Barta bounds for the 2sσ level of NeH¹⁰⁺ at R = 0.8

An electron in ℝ³ has H = −½Δ − 10/r_A − 1/r_B in atomic units, with A and B fixed 0.8 apart. With ξ = (r_A+r_B)/0.8 and η = (r_B−r_A)/0.8, 2sσ is f(ξ)g(η), where f has one node and g has no node. We enclose its energy E without any integral.

Bounds are rounded outwards (lower ones down, upper ones up). Gaps come from the printed bounds.

For E = −(25/8)p², 2r_Ar_B(H−E) acts on fg as the sum of
X = −(ξ²−1)∂² − 2ξ∂ + p²(ξ²−1) − 8.8ξ and Y = −(1−η²)∂² + 2η∂ + p²(1−η²) − 7.2η.
X's second eigenvalue α and Y's lowest β grow with p and cancel at 2sσ, so α + β ≥ 0 at some p proves E ≥ −(25/8)p². Barta's inequality, applied between the nodes, keeps them within the ranges of Xf/f and Yg/g for trial functions with the right numbers of nodes. These ratios have poles unless Xf and Yg vanish at the nodes.

From below, take p = 2.072, t = (ξ−1)/(ξ+1) in [0,1), and f = (ξ+1)^(1.124) e^(−2.072ξ)h(t). Then Xf/f has the term (4.144×2.124 − 8.8)ξ ≥ 0.001856, and the rest is −5.7819 − 1.2634t − [t(1−t)²h″ + (1 − 8.04t − 1.248t²)h′]/h. Put h = (t−0.1221)exp(∫v dt) with v ≈ 0.0015, which makes Xf vanish at 0.1221. That makes the rest
2.4066 + 0.0028t − 0.0012t² − (2×10⁻⁶)t³,
which runs from 2.4066 at t = 0 to 2.4082 at 1. Adding the ξ term's 0.001856, α ≥ 2.408.
Put g = exp(∫v dη) with v = 2.636 − 0.32η + 0.09η². Then Yg/g = 4.2932 − 7.2η − 4.2932η² − (1−η²)(6.6285 − 1.5070η + 0.5769η² − 0.0576η³ + 0.0081η⁴) + 2η(2.636 − 0.32η + 0.09η²)
= −2.3353 − 0.4210η + 1.1184η² − 1.2694η³ + 0.5688η⁴ − 0.0576η⁵ + 0.0081η⁶,
whose turning and end values are 1.1080 at η = −1, −2.3920 at 0.39, −2.3895 at 0.68, −2.3903 at 0.87 and −2.3880 at 1. So β ≥ −2.393, α + β ≥ 0.015, and E ≥ −(25/8)(2.072)² ≥ −13.417. Here and below, coefficients are shown rounded, but each step and value uses the exact ones.

From above, take p = 2.06, and f = (ξ+1)^(1.13) e^(−2.06ξ)h(t). Then Xf/f has the term (4.12×2.13 − 8.8)ξ ≤ −0.0244, and the rest is −5.7856 − 1.2769t − [t(1−t)²h″ + (1 − 7.98t − 1.26t²)h′]/h. Put h = (t−0.123)exp(∫v dt) with v ≈ 0.0032, which makes Xf vanish at 0.123. That makes the rest
2.3413 + 0.0205t − 0.0023t² − (1×10⁻⁵)t³,
which runs from 2.3413 at t = 0 to 2.3594 at 1. Adding the ξ term's −0.0244, α ≤ 2.336.
Put g = exp(∫v dη) with v = 3.05 − 1.18η + 0.55η². Then Yg/g = 4.2436 − 7.2η − 4.2436η² − (1−η²)(8.1225 − 6.098η + 4.7474η² − 1.298η³ + 0.3025η⁴) + 2η(3.05 − 1.18η + 0.55η²)
= −3.8789 + 4.998η − 3.2285η² − 3.7η³ + 4.4449η⁴ − 1.298η⁵ + 0.3025η⁶,
whose turning and end values are −2.3600 at η = −1, −6.5497 at −0.60, −2.3444 at 0.66, −2.3826 at 0.91 and −2.3600 at 1. So β ≤ −2.344, α + β ≤ −0.008, and E ≤ −(25/8)(2.06)² ≤ −13.26.

At p = 2.072, α's floor 2.408 becomes −1.61 with the node 0.1221 at 0.1121 and 1.36 with the node 0.1221 at 0.1321. At p = 2.072, β's floor −2.393 becomes −7.66 without the coefficient 2.636, −3.12 without the coefficient −0.32 and −2.57 without the coefficient 0.09. Without (ξ+1)^(1.124), Xf/f would fall like −4.656ξ and give no bound.

Tuning p, the nodes and the polynomials in the two exponents, of the listed degrees in t and η, gives these bounds on E. It starts from a fit to the finite-difference results below. The slack is how far the floors lie under α and β at the true p.
degrees | lower | upper | gap/(−E) | slack under α, β | time
1, 0 | −22.2 | −4.2 | 134% | 0.0002, 5 | 80 ms
1, 1 | −13.5 | −10.2 | 25% | 0.0002, 0.06 | 70 ms
2, 2 | −13.41 | −12.98 | 3.2% | 3×10⁻⁶, 0.01 | 90 ms
2, 3 | −13.392 | −13.320 | 0.54% | 3×10⁻⁶, 0.002 | 0.1 s
3, 4 | −13.390 | −13.375 | 0.11% | <10⁻⁶, 0.0007 | 0.1 s
4, 6 | −13.3883 | −13.3870 | 0.0097% | <10⁻⁶, 0.0002 | 0.2 s
5, 8 | −13.38805 | −13.38789 | 0.0012% | <10⁻⁶, 3×10⁻⁵ | 0.2 s

Finite differences, uncertified, give E ≈ −13.3880 and α = −β ≈ 2.391, with f vanishing at t ≈ 0.122. At degree 3, the best Yg/g touches its floor at 0.40 (weight 0.19) and 0.89 (weight 0.81), the weights being the Lagrange multipliers of the search for the highest floor. As a distribution these have ⟨η⟩ = 0.80 and ⟨η²⟩ = 0.67, against the true 0.80 and 0.68.